Binary alloy on the close-packed bilayer, with V₁, V₁′ and W

The infinite close-packed bilayer consists of the integer points (x, y, z) with z = 0 or 1 and x − y ≡ z mod 3, with metric R² = x² + xy + y² + 2z². Each site has an occupation n = 0 or 1, and H = Σ V nᵢnⱼ + Σ W nᵢnⱼnₖ, counting each pair once, with couplings labelled by symmetry class. A solute atom has n = 1, and a host atom n = 0. W acts on every image of the equilateral triangle (0,0,0), (1,1,0), (−1,2,0) (1 per site).

class | R² | example | pairs per site
1 | 3 | (0,0,0) to (1,1,0), Δz = 0 | 3
1′ | 3 | (0,0,0) to (1,0,1), Δz = ±1 | 3/2

Bound the least energy per site E₀ at each concentration θ from 0 to 1, for (V₁, V₁′, W) = (5, 3, −2) and (4, −1, 1).

With spatial averages θ = ⟨n⟩, P = ⟨nᵢnⱼ⟩ and T = ⟨nᵢnⱼnₖ⟩, the energy per site is E = 3V₁P₁ + (3/2)V₁′P₁′ + WT. An inequality that holds in every state of a small cluster can be averaged over all the cluster's symmetry images. That makes it a linear constraint on these moments in any configuration, periodic or not. Below, a, b, c, … are the values on a cluster's sites, in order, and brackets give the classes of their pairs. Coexisting domains of two structures attain the chord between their points (θ, E). Kanamori's method proves a chord to be E₀ by writing E minus the chord as a sum of nonnegative terms.

For (5, 3, −2), E = 15P₁ + (9/2)P₁′ − 2T. A search of periodic cells suggests these structures, with moments (θ, P₁, P₁′, T):
I: the pure host; (0, 0, 0, 0); E = 0
II: solute atoms only at (0,0,0), (0,2,1), with periods (2,2,0), (−2,4,0) (8-site cell); (1/4, 0, 0, 0); E = 0
III: solute atoms only where x + y ≡ 0 mod 3 (6-site cell); (1/3, 0, 1/9, 0); E = 1/2
IV: solute atoms only where x + y ≡ 0 mod 2 (4-site cell); (1/2, 1/6, 1/6, 0); E = 13/4
V: host atoms only where y ≡ 0 mod 3 (6-site cell); (2/3, 1/3, 4/9, 0); E = 7
VI: host atoms only at (0,0,0), (0,2,1), with periods (2,2,0), (−2,4,0) (8-site cell); (3/4, 1/2, 1/2, 1/4); E = 37/4
VII: the pure solute; (1, 1, 1, 1); E = 35/2

On the equilateral triangle a (0,0,0), b (1,1,0), c (−1,2,0) [all pairs in class 1; abc in T], ⟨ab(1−c) + ac(1−b) + bc(1−a)⟩ = 3P₁ − 3T, so L₁ = P₁ − T ≥ 0.
Chord I–II is exact, as E = 2L₁ + 13P₁ + (9/2)P₁′ ≥ 0.
On the regular tetrahedron a (2,−1,0), b (0,0,0), c (1,1,0), d (1,0,1) [ab, ac, bc in class 1; ad, bd, cd in 1′], the integer N = a+b+c+d has ⟨N⟩ = 4θ and ⟨N²⟩ = 4θ + 6P₁ + 6P₁′, so (N−1)(N−2) ≥ 0 gives L₂ = 1 − 4θ + 3P₁ + 3P₁′ ≥ 0.
Chord II–III is exact, as E − (6θ − 3/2) = 2L₁ + (3/2)L₂ + (17/2)P₁ ≥ 0.
On the sites of L₁, L₃ = ⟨(1−a)(1−b)(1−c)⟩ = 1 − 3θ + 3P₁ − T ≥ 0.
Chord III–IV is exact, as E − ((33/2)θ − 5) = (3/2)L₂ + (7/2)L₃ + (3/2)T ≥ 0.
On the sites of L₂, N = a+b+c+d has ⟨N⟩ = 4θ and ⟨N²⟩ = 4θ + 6P₁ + 6P₁′, so (N−2)(N−3) ≥ 0 gives L₄ = 3 − 8θ + 3P₁ + 3P₁′ ≥ 0.
Chord IV–V is exact, as E − ((45/2)θ − 8) = (7/2)L₃ + (3/2)L₄ + (3/2)T ≥ 0.
On (0,0,0), (1,1,0) [in class 1], L₅ = ⟨(1−a)(1−b)⟩ = 1 − 2θ + P₁ ≥ 0.
Chord V–VI is exact, as E − (27θ − 11) = 2L₃ + (3/2)L₄ + (9/2)L₅ ≥ 0.
On (0,0,0), (1,0,1) [in class 1′], L₆ = ⟨(1−a)(1−b)⟩ = 1 − 2θ + P₁′ ≥ 0.
Chord VI–VII is exact, as E − (33θ − 31/2) = 2L₃ + 9L₅ + (9/2)L₆ ≥ 0.

The formation energies E − (35/2)θ are −35/8 (II), −16/3 (III), −11/2 (IV), −14/3 (V) and −31/8 (VI). A linear program at fixed θ also bounds E₀, starting from the range that the one-site moment leaves each term alone (Fréchet's inequalities). The table gives its bound at the θ of II, III, IV, V and VI as larger clusters are admitted, and the worst gap there, relative to the 43/27 by which III beats a random arrangement with the same θ, which has E = 113/54.

θ | 1/4 | 1/3 | 1/2 | 2/3 | 3/4 | gap
each term alone (Fréchet) | −1/2 | −2/3 | −1 | 31/6 | 33/4 | 267%
plus L on ≤ 3 sites | 0 | 0 | 5/2 | 13/2 | 37/4 | 47%
plus L on ≤ 4 sites | 0 | 1/2 | 13/4 | 7 | 37/4 | 0

For (4, −1, 1), E = 12P₁ − (3/2)P₁′ + T. The candidates are:
I: θ = 0, E = 0
III: θ = 1/3, E = −1/6
VIII: solute atoms only where x + y + z ≡ 0 mod 2 (4-site cell); (1/2, 1/6, 1/3, 0); E = 3/2
V: θ = 2/3, E = 10/3
VII: θ = 1, E = 23/2

On the sites of L₂, N = a+b+c−d has ⟨N⟩ = 2θ and ⟨N²⟩ = 4θ + 6P₁ − 6P₁′, so N(N−1) ≥ 0 gives L₇ = θ + 3P₁ − 3P₁′ ≥ 0.
Chord I–III is exact, as E + (1/2)θ = (1/2)L₇ + (21/2)P₁ + T ≥ 0.
Chord III–VIII is exact, as E − (10θ − 7/2) = (7/2)L₃ + (1/2)L₇ + (9/2)T ≥ 0.
On the sites of L₂, N = a+b+c−d has ⟨N⟩ = 2θ and ⟨N²⟩ = 4θ + 6P₁ − 6P₁′, so (N−1)(N−2) ≥ 0 gives L₈ = 1 − θ + 3P₁ − 3P₁′ ≥ 0.
Chord VIII–V is exact, as E − (11θ − 4) = (7/2)L₃ + (1/2)L₈ + (9/2)T ≥ 0.
On the sites of L₁, ⟨a(1−b)(1−c) + b(1−a)(1−c) + c(1−a)(1−b)⟩ = 3θ − 6P₁ + 3T, so L₉ = θ − 2P₁ + T ≥ 0.
Chord V–VII is exact, as E − ((49/2)θ − 13) = (25/2)L₅ + (1/2)L₈ + L₉ ≥ 0.
The formation energies E − (23/2)θ are −4 (III), −17/4 (VIII) and −13/3 (V). At θ = 2/3 the linear program's bound, with Fréchet's inequalities always kept, drops from 10/3 to 19/6 without L₈. No other single L matters there.

The searches whose results were kept took 0.5 s.